Blume–Capel model on the bcc lattice, with J₁, J₂, J₃, h and D

The infinite bcc lattice consists of the integer points (x, y, z) with all three coordinates even or all odd, with metric R² = x² + y² + z². Each site has a spin S = 0 or ±1, and H = Σ J SᵢSⱼ + Σ D Sᵢ² − Σ h Sᵢ, counting each pair once, with couplings labelled by symmetry class.

class | R² | example | pairs per site
1 | 3 | (0,0,0) to (1,1,1) | 4
2 | 4 | (0,0,0) to (2,0,0) | 3
3 | 8 | (0,0,0) to (2,2,0) | 6

Bound the ground-state energy per site, E₀, for (J₁, J₂, J₃, h, D) = (3, 2, −1, 36, 11), (3, 1, −1, 25, 2), (12, −4, 6, 166, 29), (2, 2, 2, 21, 12), (20, 16, 2, 112, 57), (6, 6, 5, 88, 28) and (6, 5, 3, 9, −4).

With spatial averages M = ⟨S⟩, Q = ⟨S²⟩ and C = ⟨SᵢSⱼ⟩, the energy per site is E = 4J₁C₁ + 3J₂C₂ + 6J₃C₃ − hM + DQ. An inequality that holds in every state of a small cluster can be averaged over all the cluster's symmetry images. That makes it a linear constraint on these moments in any configuration, periodic or not. Below, a, b, c, … are the values on a cluster's sites, in order, and brackets give the classes of their pairs. Each step adds a constraint that the last optimum violates, and minimizes E again. The steps were picked from a wider search, with the final certificate known.

For (3, 2, −1, 36, 11), E = −36M + 11Q + 12C₁ + 6C₂ − 6C₃. Term by term, E ≥ −60 at the moments (M, Q, C₁, C₂, C₃) = (1, 0, −1, −1, 1).
On the site a (0,0,0), the integer N = a has ⟨N⟩ = M and ⟨N²⟩ = Q, so N(N−1) ≥ 0 gives L₁ = −M + Q ≥ 0. It was −1 at the last optimum; now linear programming gives E ≥ −49 at (1, 1, −1, −1, 1).
On (0,0,0), (1,1,1) [in class 1], (a+b−1)(a+b−2) ≥ 0 gives L₂ = 1 − 3M + Q + C₁ ≥ 0. It was −2; now E ≥ −25 at (1, 1, 1, −1, 1).
On (0,0,0), (2,0,0) [in class 2], (a+b)(a+b−1) ≥ 0 gives L₃ = −M + Q + C₂ ≥ 0. It was −1; now E ≥ −23 at (1/3, 1, −1, −2/3, 1).
On the sites of L₂, (a+b)(a+b−1) ≥ 0 gives L₄ = −M + Q + C₁ ≥ 0. It was −1/3; now E ≥ −22 at (1/2, 1, −1/2, −1/2, 1).
On the sites of L₃, −a − b + ab ≥ −1 in all 3² states, so L₅ = 1 − 2M + C₂ ≥ 0. It was −1/2; now E ≥ −19 at (1/2, 1, −1/2, 0, 1).
On the sites of L₂, −a − b + ab ≥ −1 in all 3² states, so L₆ = 1 − 2M + C₁ ≥ 0. It was −1/2; now E ≥ −37/2 at (1/2, 1/2, 0, 0, 1).
On (0,0,0), (2,2,0) [in class 3], (a−b)(a−b−1) ≥ 0 gives L₇ = Q − C₃ ≥ 0. It was −1/2; now E ≥ −31/2 at (1/2, 1/2, 0, 0, 1/2).
On the tetrahedron a (0,0,0), b (2,0,0), c (1,−1,1), d (1,1,1) [ac, ad, bc, bd in class 1; ab, cd in 2], N = a+b+c+d has ⟨N⟩ = 4M and ⟨N²⟩ = 4Q + 8C₁ + 4C₂, so (N−2)(N−3) ≥ 0 gives L₈ = 3 − 10M + 2Q + 4C₁ + 2C₂ ≥ 0. It was −1; now E ≥ −57/4 at (3/4, 3/4, 1/2, 1/2, 3/4).
The certificate is E + 57/4 = (5/2)L₁ + (7/2)L₅ + 7L₆ + 6L₇ + (5/4)L₈, in which no term is negative. From above, a search of periodic cells suggests S = 0 where x + y + z ≡ 0 mod 4; otherwise S = +1 (4-site cell). Per cell SᵢSⱼ sums to 8 over 16, 6 over 12 and 18 over 24 pairs, which matches the optimum, so E₀ = −57/4.
Relative to the ordering energy (a uniformly random configuration’s energy minus this one’s), 22/3 + 57/4 = 259/12, the gap went 212%, 161%, 50%, 41%, 36%, 22%, 20%, 5.8%, 0, and dropping one constraint reopens it to 8.1% (L₅), 3.5% (L₆), 6.9% (L₇) or 5.8% (L₈). Dropping just L₁ costs nothing. The simpler choice of S = +1 everywhere has moments (1, 1, 1, 1, 1), so the certificate's nonzero term is L₈ = 1, and it lies (5/4)·1 = 5/4 above the lower bound.

For (3, 1, −1, 25, 2), E = −25M + 2Q + 12C₁ + 3C₂ − 6C₃. With L₁ to L₈, E ≥ −35/2 at (0, 1, −1, −1/2, 1).
On the sites of L₈, N = a+b+c+d has ⟨N⟩ = 4M and ⟨N²⟩ = 4Q + 8C₁ + 4C₂, so (N−1)(N−2) ≥ 0 gives L₉ = 1 − 6M + 2Q + 4C₁ + 2C₂ ≥ 0. It was −2; now E ≥ −33/2 at (1/2, 1, 0, 0, 1).
The certificate is E + 33/2 = (4/3)L₅ + (26/3)L₆ + (1/3)L₇ + (5/6)L₉ + (17/3)(1 − C₃). Take S = −1 where x + y + z ≡ 0 mod 4; otherwise S = +1 (4-site cell). Per cell SᵢSⱼ sums to 0 over 16, 0 over 12 and 24 over 24 pairs, which matches the optimum, so E₀ = −33/2.
Relative to the ordering energy, 4/3 + 33/2 = 107/6, the gap went 5.6%, 0, and dropping one constraint reopens it to 17% (L₆) or 5.6% (L₉). Dropping just L₅ or L₇ costs nothing. For general couplings the multipliers are (3J₂ + h − 8J₁)/3 on L₅, (2h − 4J₁ − 12J₂)/3 on L₆, (h + 3D − 8J₁ − 6J₂)/3 on L₇, (8J₁ + 6J₂ − h)/6 on L₉ and (8J₁ + 6J₂ − 18J₃ − h − 3D)/3 on (1 − C₃). Varying J₃ alone, the proof holds for J₃ ≤ −1/18.

For (12, −4, 6, 166, 29), E = −166M + 29Q + 48C₁ − 12C₂ + 36C₃. With L₁ to L₉, E ≥ −137 at (1, 1, 1, 1, −1).
On the sites of L₇, (a+b−1)(a+b−2) ≥ 0 gives L₁₀ = 1 − 3M + Q + C₃ ≥ 0. It was −2; now E ≥ −367/4 at (1/4, 3/4, −1/2, 1, −1).
On the tetrahedron a (0,0,0), b (2,0,0), c (0,2,0), d (0,0,2) [ab, ac, ad in 2; bc, bd, cd in 3], N = b+c+d−a has ⟨N⟩ = 2M and ⟨N²⟩ = 4Q − 6C₂ + 6C₃, so (N−1)(N−2) ≥ 0 gives L₁₁ = 1 − 3M + 2Q − 3C₂ + 3C₃ ≥ 0. It was −17/4; now E ≥ −72 at (1/2, 1, 0, 0, −1/2).
On the centred tetrahedron a (0,0,0), b (2,2,0), c (1,1,1), d (2,0,2), e (0,2,2) [ac, bc, cd, ce in 1; ab, ad, ae, bd, be, de in 3], N = a+b+c+d+e has ⟨N⟩ = 5M and ⟨N²⟩ = 5Q + 8C₁ + 12C₃, so (N−3)(N−4) ≥ 0 gives L₁₂ = 12 − 35M + 5Q + 8C₁ + 12C₃ ≥ 0. It was −13/2; now E ≥ −336/5 at (4/5, 4/5, 3/5, 2/3, 3/5).
The certificate is E + 336/5 = (47/10)L₁ + (196/5)L₆ + (54/5)L₁₀ + 4L₁₁ + (11/10)L₁₂. Take S = 0 where 2x + z ≡ 0 mod 5; otherwise S = +1 (5-site cell). Per cell SᵢSⱼ sums to 12 over 20, 10 over 15 and 18 over 30 pairs, which matches the optimum, so E₀ = −336/5.
Relative to the ordering energy, 58/3 + 336/5 = 1298/15, the gap went 81%, 28%, 5.5%, 0, and dropping one constraint reopens it to 7.1% (L₆), 0.59% (L₁₀), 5.0% (L₁₁) or 5.5% (L₁₂). Dropping just L₁ costs nothing. As C₃ = 3/5 + (2/5)L₁ − (8/5)L₆ − (7/5)L₁₀ + (1/5)L₁₂, any configuration within ε of E₀ has 3/5 − (7/54)ε ≤ C₃ ≤ 3/5 + (2/11)ε.

For (2, 2, 2, 21, 12), E = −21M + 12Q + 8C₁ + 6C₂ + 12C₃. With L₁ to L₁₂, E ≥ −93/8 at (−1/8, 1/4, −3/8, −3/8, −1).
On the sites of L₇, (a+b)(a+b−1) ≥ 0 gives L₁₃ = −M + Q + C₃ ≥ 0. It was −5/8; now E ≥ −8 at (0, 1, −1/4, −1, −1).
On the regular tetrahedron a (0,0,0), b (2,2,0), c (2,0,2), d (0,2,2) [all pairs in class 3], N = a+b+c+d has ⟨N⟩ = 4M and ⟨N²⟩ = 4Q + 12C₃, so (N−1)(N−2) ≥ 0 gives L₁₄ = 1 − 6M + 2Q + 6C₃ ≥ 0. It was −3; now E ≥ −29/4 at (−3/4, 1/4, −1, −1, −1).
On the octahedron a (1,1,−1), b (0,0,0), c (2,0,0), d (0,2,0), e (2,2,0), f (1,1,1) [ab, ac, ad, ae, bf, cf, df, ef in 1; af, bc, bd, ce, de in 2; be, cd in 3], N = a+b+c+d+e+f has ⟨N⟩ = 6M and ⟨N²⟩ = 6Q + 16C₁ + 10C₂ + 4C₃, so (N−1)(N−2) ≥ 0 gives L₁₅ = 1 − 9M + 3Q + 8C₁ + 5C₂ + 2C₃ ≥ 0. It was −13/2; now E ≥ −7/4 at (1/4, 1/4, 1/16, 0, 0).
The certificate is E + 7/4 = L₁ + L₃ + (11/2)L₁₃ + (3/4)L₁₄ + L₁₅. Take S = +1 at (0,0,0); otherwise S = 0, with periods (1,1,1), (−1,3,−1), (−1,−1,3) (4-site cell). Per cell SᵢSⱼ sums to 1 over 16, 0 over 12 and 0 over 24 pairs, which matches the optimum, so E₀ = −7/4.
Relative to the ordering energy, 8 + 7/4 = 39/4, the gap went 101%, 64%, 56%, 0, and dropping one constraint reopens it to 0.85% (L₁), 5.1% (L₃), 8.3% (L₁₃), 13% (L₁₄) or 56% (L₁₅). For general couplings the multipliers are h − J₁ − 3J₂ − 6J₃ on L₁, (6J₂ − 5J₁)/2 on L₃, (7J₁ + 12J₃ − 3h + 3D)/2 on L₁₃, (h − 3J₁ − D)/4 on L₁₄ and J₁/2 on L₁₅. Varying h alone, the proof holds for 20 ≤ h ≤ 74/3.

For (20, 16, 2, 112, 57), E = −112M + 57Q + 80C₁ + 48C₂ + 12C₃. With L₁ to L₁₅, E ≥ −43/4 at (1/4, 1/4, 0, 0, 1/4).
The certificate is E + 43/4 = (58/3)L₁ + (5/3)L₄ + (17/3)L₇ + (23/12)L₉ + (53/6)L₁₅. Take S = +1 where x + y + z ≡ 0 mod 4; otherwise S = 0 (4-site cell). Per cell SᵢSⱼ sums to 0 over 16, 0 over 12 and 6 over 24 pairs, which matches the optimum, so E₀ = −43/4.
Relative to the ordering energy, 38 + 43/4 = 195/4, dropping one constraint reopens the gap to 1.4% (L₁), 1.1% (L₄), 1.5% (L₉) or 64% (L₁₅). Dropping just L₇ costs nothing. The simpler choice of S = +1 where x + y + z ≡ 0 mod 3; otherwise S = 0 (3-site cell) has moments (1/3, 1/3, 1/12, 0, 1/6), so the certificate's nonzero terms are L₄ = 1/12 and L₇ = 1/6, and it lies (5/3)·(1/12) + (17/3)·(1/6) = 13/12 above the lower bound.

For (6, 6, 5, 88, 28), E = −88M + 28Q + 24C₁ + 18C₂ + 30C₃. With L₁ to L₁₅, E ≥ −19 at (1/2, 1/2, 1/4, 0, 1/6).
On a (1,1,−1), b (0,0,0), c (2,0,0), d (0,2,0), e (2,2,0), f (1,−1,1), g (−1,1,1), k (1,1,1), l (3,1,1), m (0,0,2), o (2,0,2), add these lines, whose means follow the arrows:
  −2(g + l) − 5(d + e + m + o) − 7(a + f + k) − 10(b + c) → −65M
  2(b² + c²) + a² + d² + e² + f² + g² + k² + l² + m² + o² → 13Q
  2(ab + ac + bf + bk + cf + ck) + ad + ae + dg + dk + ek + el + fm + fo + gm + km + ko + lo → 24C₁
  4bc + 2(ak + bd + bm + ce + co + fk) + gk + kl → 18C₂
  2(af + be + bo + cd + cm + dm + eo) + ag + al + fg + fl → 18C₃
  am + ao + df + ef − (dl + eg + go + lm) → 0, in a further class 4, with R² = 11
Over 3¹¹ states the least sum is −14, so L₁₆ = 14 − 65M + 13Q + 24C₁ + 18C₂ + 18C₃ ≥ 0. It was −3; now E ≥ −16 at (37/62, 37/62, 97/248, 6/31, 43/186).
The certificate is E + 16 = 11L₁ + 2L₁₄ + L₁₆. Take S = +1 where x − z ≡ 0 mod 4; otherwise S = 0 (2-site cell). Per cell SᵢSⱼ sums to 2 over 8, 1 over 6 and 2 over 12 pairs, and the moments are (1/2, 1/2, 1/4, 1/6, 1/6), so E₀ = −16.
Relative to the ordering energy, 56/3 + 16 = 104/3, the gap went 8.7%, 0, and dropping one constraint reopens it to 7.9% (L₁), 5.8% (L₁₄) or 8.7% (L₁₆). The simpler choice of S = 0 everywhere has moments (0, 0, 0, 0, 0), so the certificate's nonzero terms are L₁₄ = 1 and L₁₆ = 14, and it lies 2·1 + 14 = 16 above the lower bound.

For (6, 5, 3, 9, −4), E = −9M − 4Q + 24C₁ + 15C₂ + 18C₃. With L₁ to L₁₆, E ≥ −46 at (−1, 1, −1, −3/5, −1).
On the centred tetrahedron a (0,0,0), b (2,2,0), c (1,1,1), d (2,0,2), e (0,2,2), add:
  ac + bc + cd + ce → 4C₁
  ab + ad + ae + bd + be + de → 6C₃
Over 3⁵ states the least sum is −2, so L₁₇ = 1 + 2C₁ + 3C₃ ≥ 0. It was −4; now E ≥ −86/3 at (−25/27, 1, −1, −1, 1/3).
On a (1,1,−1), b (0,0,0), c (2,0,0), d (0,2,0), e (1,−1,1), f (−1,1,1), g (1,1,1), k (0,0,2), l (2,2,2), add:
  −(a + b + c + d + e + f + g + k) → −8M
  ab + ac + ad + be + bf + bg + ce + cg + df + dg + ek + fk + gk − gl → 12C₁
  2(ag + eg + fg) + bc + bd + bk → 9C₂
  2(ae + af + ef) + cd + ck + dk → 9C₃
  ak + cf + de − (al + el + fl) → 0, in class 4
Over 3⁹ states the least sum is −6, so L₁₈ = 6 − 8M + 12C₁ + 9C₂ + 9C₃ ≥ 0. It was −124/27; now E ≥ −64/3 at (−1, 1, −1, −5/9, 1/3).
On a (0,0,0), b (2,0,0), c (0,2,0), d (2,2,0), e (1,−1,1), f (−1,1,1), g (1,1,1), k (0,0,2), l (2,0,2), m (0,2,2), o (2,2,2), add:
  7(ag + gk) + 6(ae + af + ek + fk) + 3(bg + cg + gl + gm) + 2(be + cf + el + fm) − (dg + go) → 56C₁
  7ak + 6(eg + fg) + 3(ab + ac + do + kl + km) + bd + bl + cd + cm + lo + mo → 40C₂
  6ef + 3(al + am + bc + bk + ck + lm) + bo + co + dl + dm − (ad + ko) → 26C₃
  2(bf + ce + em + fl) − 2(de + df + eo + fo) → 0, in class 4
  bm + cl − (ao + dk) → 0, in a further class 5, with R² = 12
Over 3¹¹ states the least sum is −22, so L₁₉ = 11 + 28C₁ + 20C₂ + 13C₃ ≥ 0. It was −214/9; now E ≥ −17750/1169 at (135/1169, 1, −400/1169, −3/1169, −123/1169).
On the sites of L₁₈, add:
  −(a + e + f + l) − 2(b + c + d + g + k) → −14M
  2(ab + be + bf + bg + cg + dg + gk) + ac + ad + ce + df + ek + fk + gl → 21C₁
  2(bc + bd + bk) + ag + eg + fg → 9C₂
  2(ae + af + cd + ck + dk + ef) + cl + dl + kl → 15C₃
  ak + cf + de − (al + el + fl) → 0, in class 4
Over 3⁹ states the least sum is −9, so L₂₀ = 9 − 14M + 21C₁ + 9C₂ + 15C₃ ≥ 0. It was −1641/1169; now E ≥ −8473/562 at (27/562, 1, −40/281, −55/281, −67/281).
The certificate is E + 8473/562 = (1659/1124)L₁₇ + (557/562)L₁₈ + (303/1124)L₁₉ + (43/562)L₂₀ + 4(1 − Q). Take S = −1 where x − z ≡ 0 mod 4; otherwise S = +1 (2-site cell). Per cell SᵢSⱼ sums to 0 over 8, −2 over 6 and −4 over 12 pairs, and the moments are (0, 1, 0, −1/3, −1/3), so −8473/562 ≤ E₀ ≤ −15. The gap, (43/562)·1 = 43/562, comes from L₂₀ = 1. The search did not close it.
Relative to the ordering energy, −8/3 + 15 = 37/3, the gap went 251%, 111%, 51%, 1.5%, 0.62%, and dropping one constraint widens it to 14% (L₁₇), 8.9% (L₁₈), 51% (L₁₉) or 1.5% (L₂₀). The simpler choice of S = 0 everywhere has moments (0, 0, 0, 0, 0), so the certificate's nonzero terms are L₁₇ = 1, L₁₈ = 6, L₁₉ = 11, L₂₀ = 9 and 1 − Q = 1, and it lies (1659/1124)·1 + (557/562)·6 + (303/1124)·11 + (43/562)·9 + 4·1 = 8473/562 above the lower bound.

The searches whose results were kept took 2 s.